The mixture A₄B₃ in a one-dimensional trap, with contact forces

Four bosons A of mass 1 and three bosons B of mass 6 move in ℝ, each with p²/2m + ½mx² (ħ = ω = 1). A pair at distance r has V = 0.1δ(r) for AA, V = −0.3δ(r) for AB and V = 0.2δ(r) for BB. E is the ground-state energy.

Bounds, including those on the pairs' levels, are rounded outwards (lower ones down, upper ones up). The gap and percentages come from the printed numbers.

The total mass is 4 + 18 = 22. Post's identity makes H − 1/2 a sum of pair terms ½wp² + ½kr² + V, with k = mm′/22 and w = (m + m′)²/(22mm′). For gδ(r) the lowest level is η√(wk), where 2Γ(¾ − η/2)/Γ(¼ − η/2) = −γ and γ = g/(w³k)^¼.
pair | number | k | w | √(wk) | γ | η | level ≥
AA | 6 | 1/22 | 2/11 | 0.09091 | 0.7778 | 0.8292 | 0.0753
AB | 12 | 3/11 | 49/132 | 0.3182 | −0.8729 | −0.1990 | −0.0634
BB | 3 | 18/11 | 2/11 | 0.54545 | 0.635085 | 0.78257 | 0.4268
So E ≥ 0.5 + 6 × 0.0753 − 12 × 0.0634 + 3 × 0.4268 = 1.4714.

The internal kinetic energy of A₄ and B₃ can be reshared, since any normalized mix of pᵢ − P/N, pⱼ − P′/N′ and two species' relative momentum is conjugate to r, with P and P′ their total momenta. A share s from N bosons of total mass M gives like pairs w = 4s/M, and n unlike pairs √w = Σ√(s(N − 1)²/Mn) + √((M + M′)²/22MM′n). A gives 0.069 (was 2/11) to AA and 0.931 (was 9/11) to AB; B gives 0.506 (was 2/11) to AB and 0.494 (was 9/11) to BB (20 ms to optimize).
pair | w, rounded down | √(wk) | γ | η | level ≥
AA | 0.069 × 1 ≥ 0.069000 | 0.05600 | 1.609 | 1.0235 | 0.0573
AB | [√(0.931 × 3/16) + √(0.506 × 1/54) + √(11/432)]² ≥ 0.45451 | 0.3521 | −0.7499 | −0.0715 | −0.0252
BB | 0.494 × 2/9 ≥ 0.10977 | 0.4238 | 0.9273 | 0.8731 | 0.3700
Now E ≥ 0.5 + 6 × 0.0573 − 12 × 0.0252 + 3 × 0.3700 = 1.6514.

From above take exp(−½Σar²), with a = 0.027 for AA, 0.44 for AB and 1.2 for BB. A pair has ⟨r²⟩ = (1/2)R and ⟨δ⟩ = 1/√(πR), where R is its resistance in a network of conductances a. Modes within A have stiffness 4 × 0.027 + 3 × 0.44 = 1.428 and within B have stiffness 4 × 0.44 + 3 × 1.2 = 5.36. Energies are rounded up.
pair | R | (1/4)a(1/m + 1/m′) | (1/4)kR | ⟨V⟩ | all such pairs
AA | 2/1.428 ≈ 1.401 | 0.0135 | 0.0160 | 0.0477 | 0.4632
AB | (3/4)/1.428 + (2/3)/5.36 + 1/5.280 ≈ 0.8390 | 0.1284 | 0.0573 | −0.1847 | 0.0120
BB | 2/5.36 ≈ 0.3731 | 0.1000 | 0.1527 | 0.1848 | 1.3125
With the centre of mass, E ≤ 2.2877.

So 1.6514 ≤ E ≤ 2.2877. The gap 0.6363 is 21% of the trial state's Σ|⟨V⟩| = 3.06, and resharing closed 22% of Post's. Gaussians of the unrounded widths overshoot the reshared levels by totals of 0.1123 for AA, 0.3988 for AB and 0.1231 for BB, leaving 0.0021 for the trial state's extra kinetic energy and rounding. Attraction wins, as E is below the free 3.5.

Changing only AB gives:
V for AB | A's share to AB | Post | reshared | upper
0.3δ(r) | 0.82 | 5.507 | 5.507 | 5.955
−0.15δ(r) | 0.89 | 3.021 | 3.056 | 3.335
−0.6δ(r) | 0.971 | −3.311 | −2.233 | −0.233